Casimir inequalities for a spin-(½, 3/2) Heisenberg strip with two sites, one triangle and five squares per cell

Each cell n ∈ ℤ has spins aₙ and bₙ of lengths ½ and 3/2 (ħ = 1), and

H = Σₙ [4 aₙ·aₙ₊₁ + 2 (aₙ·bₙ₊₁ + bₙ·aₙ₊₂ + aₙ·aₙ₊₂) + 3 bₙ·bₙ₊₂].

Bound the ground-state energy per cell, e, in exact rationals by adding angular momenta.

Bounds are rounded outwards (lower ones down, upper ones up), but a fraction's decimal after ≈ is rounded to the nearest. The gap and percentages come from the printed bounds, and the one after “at most” is rounded up.

Averaged over n, let x = ⟨aₙ·aₙ₊₁⟩, y = ⟨aₙ·bₙ₊₁ + bₙ·aₙ₊₂⟩/2, z = ⟨aₙ·aₙ₊₂⟩ and u = ⟨bₙ·bₙ₊₂⟩, so that e = 4x + 4y + 2z + 3u. A block here is two groups of spins, with one coupling inside each and one between them. The pairs in a group of total length A add up to [A(A + 1) − Σs(s + 1)]/2, and groups of lengths A ≥ B have a scalar product in [−B(A + 1), AB]. A block's lowest level, averaged over its images under the lattice's symmetries, is a linear inequality on the means, and a linear program combines these.

Single bonds give x ≥ −3/4, y ≥ −5/4, z ≥ −3/4 and u ≥ −15/4, so e ≥ −3 − 5 − 3/2 − 45/4 = −83/4 = −20.75.

Blocks of three spins:
- (a₁ + a₂ + a₃)² ≥ 3/4 (spin ½ or more) puts its three pairs' sum at or above (3/4 − 3×3/4)/2, so 2x + z ≥ −3/4 (the last optimum had −9/4).
- a₃·(b₁ + b₄) ≥ −½×(3 + 1), so y ≥ −1 (was −5/4).
- b₃·(b₁ + b₅) ≥ −3/2×(3 + 1), so u ≥ −3 (was −15/4).
Then e = 2(2x + z) + 4y + 3u ≥ −3/2 − 4 − 9 = −29/2 = −14.5. An optimal point is x = −1/8, y = −1, z = −1/2, u = −3.

Blocks of four spins:
- b₃·(b₁ + a₂ + b₅) ≥ −3/2×(7/2 + 1), so y + 2u ≥ −27/4 (was −7).
Then e = 2(2x + z) + (5/2)y + (3/2)(y + 2u) ≥ −3/2 − 5/2 − 81/8 = −113/8 = −14.125. An optimal point is x = −1/4, y = −1, z = −1/4, u = −23/8.

Blocks of five spins:
- b₃·(b₁ + a₂ + a₅ + b₅) ≥ −3/2×(4 + 1), so y + u ≥ −15/4 (was −31/8).
Then e = 2(2x + z) + y + 3(y + u) ≥ −3/2 − 1 − 45/4 = −55/4 = −13.75. An optimal point is x = −1/4, y = −1, z = −1/4, u = −11/4. Such blocks of six gain nothing in x, y, z and u alone.

Bring in the uncoupled p = ⟨aₙ·bₙ + bₙ·aₙ₊₁⟩/2, q = ⟨aₙ·aₙ₊₃⟩, r = ⟨aₙ·bₙ₊₃ + bₙ·aₙ₊₄⟩/2 and t = ⟨bₙ·bₙ₊₄⟩, which must cancel in the end:
- With a₁ + b₂ + a₄ + b₄ of length 0, 1, 2, 3 or 4, 4 a₃·(a₁ + b₂ + a₄ + b₄) + a₁·b₂ + a₁·a₄ + a₁·b₄ + b₂·a₄ + b₂·b₄ + a₄·b₄ is at least −9/2, −15/2, −15/2, −13/2 or −9/2, so 4x + 6y + 4z + u + 5p + q + r ≥ −15/2.
- With a₁ + a₂ of length 0 or 1, −2 b₁·(a₁ + a₂) + 3 a₁·a₂ is at least 0 − 9/4 = −9/4 or −3 + 3/4 = −9/4, so 3x − 4p ≥ −9/4.
- a₃·(a₁ + b₁ + b₄ + a₅) ≥ −½×(4 + 1), so y + z ≥ −5/4.
- With b₁ + a₂ + a₅ + b₅ of length 0, 1, 2, 3 or 4, 8 b₃·(b₁ + a₂ + a₅ + b₅) + 3 (b₁·a₂ + b₁·a₅ + b₁·b₅ + a₂·a₅ + a₂·b₅ + a₅·b₅) is at least −27/2, −61/2, −81/2, −87/2 or −87/2, so 16y + 16u + 6p + 3q + 6r + 3t ≥ −87/2.
- With a₄ + b₄ of length 1 or 2, −4 a₁·(a₄ + b₄) + a₄·b₄ is at least −2 − 5/4 = −13/4 or −4 + 3/4 = −13/4, so p − 4q − 4r ≥ −13/4.
- With b₁ + a₂ and a₅ + b₅ of lengths (1, 1), (1, 2), (2, 1) or (2, 2), −2 (b₁ + a₂)·(a₅ + b₅) + b₁·a₂ + 2 a₅·b₅ is at least −2 − 5/4 − 5/2 = −23/4, −4 − 5/4 + 3/2 = −15/4, −4 + 3/4 − 5/2 = −23/4 or −8 + 3/4 + 3/2 = −23/4, so 3p − 2q − 4r − 2t ≥ −23/4.
Then e = (67/1209)(4x + 6y + 4z + u + 5p + q + r) + (1276/1209)(2x + z) + (224/403)(3x − 4p) + (874/1209)(y + z) + (445/2418)(16y + 16u + 6p + 3q + 6r + 3t) + (67/4836)(p − 4q − 4r) + (445/1612)(3p − 2q − 4r − 2t) ≥ −335/806 − 319/403 − 504/403 − 2185/2418 − 12905/1612 − 67/1488 − 10235/6448 = −20955/1612 ≈ −12.9994.

All two-group blocks of up to six among nine consecutive spins (ordered a₁, b₁, a₂, …), with 12 unknowns, give e ≥ −12.7509 from 10 inequalities, a separate certificate that is not printed. The uncoupled p, q, r and t were picked with hindsight, by trying subsets of the means in this program's certificate.

From above, take products of blocks in which two groups at full length are coupled to their least total spin. The projection theorem gives the moments, and a bond between blocks has their product. Periods of 1, 2, 3 and 4 cells were searched.
- Single spins, repeated every four cells: point a₁, b₁, a₂, b₄ up and b₂, a₃, b₃, a₄ down. Then x = (2×1/4 − 2×1/4)/4 = 0, y = (−6×3/4 + 2×3/4)/8 = −3/8, z = −1/4 and u = −9/4, so e ≤ −35/4 = −8.75.
- Pairs: nothing lower was found.
- Up to four spins, repeated every four cells: couple a₄ + a₇ + b₇ (spin 5/2) with a₆ to total spin 2, pointing down, so that, for example, ⟨a₄·a₆⟩ = −7/20, ⟨a₆·b₇⟩ = −21/20, ⟨aᶻ₄⟩ = −7/15, ⟨bᶻ₇⟩ = −7/5 and ⟨aᶻ₆⟩ = 1/3; point a₁, b₁, b₄ up and b₂ down. Then x = (1/6 − 7/20 + 49/225 − 7/30)/4 = −179/3600, y = (−3/4 − 21/20 − 4×7/10 + 7/10 + 1/2)/8 = −17/40, z = (−2×7/30 − 7/45 − 7/20)/4 = −35/144 and u = (−2×21/10 − 2×9/4)/4 = −87/40, so e ≤ −891/100 = −8.91.

Numerically, locally translation-invariant density matrices on 8 spins certify e ≥ −14.048 (1 s for the best cluster tried), and a matrix-product state of bond dimension 32 certifies e ≤ −11.355 (3 s). The gap between the rational bounds −12.7509 (from all two-group blocks) and −891/100 is 3.84, about 34% of |e| ≈ 11.355. By the numerical bounds, the rational lower bound's own error is at most 37% of that gap.

The matrix-product state has x = −0.0534, y = −0.6361, z = −0.2965, u = −2.6683, p = 0.4735, q = 0.0540, r = 0.4902 and t = 1.8087 (uncertified). Its excess over −20955/1612, which includes its own error, is the sum of each inequality's slack times its multiplier:

inequality | slack | multiplier | product
4x + 6y + 4z + u + 5p + q + r ≥ −15/2 | 2.5272 | 67/1209 | 0.1401
2x + z ≥ −3/4 | 0.3467 | 1276/1209 | 0.3659
3x − 4p ≥ −9/4 | 0.1958 | 224/403 | 0.1088
y + z ≥ −5/4 | 0.3174 | 874/1209 | 0.2295
16y + 16u + 6p + 3q + 6r + 3t ≥ −87/2 | 1.9999 | 445/2418 | 0.3681
p − 4q − 4r ≥ −13/4 | 1.5467 | 67/4836 | 0.0214
3p − 2q − 4r − 2t ≥ −23/4 | 1.4843 | 445/1612 | 0.4097

These products, from the rounded means, add up to 1.6435.

With coupling J on the u bonds, e = 4x + 4y + 2z + Ju. Leaving out the uncoupled pairs, the inequalities above give:

J | optimal x, y, z, u | e ≥
0 to 4 | −1/4, −1, −1/4, −11/4 | −11/2 − (11/4)J
4 to 16 | −1/8, −3/4, −1/2, −3 | −9/2 − 3J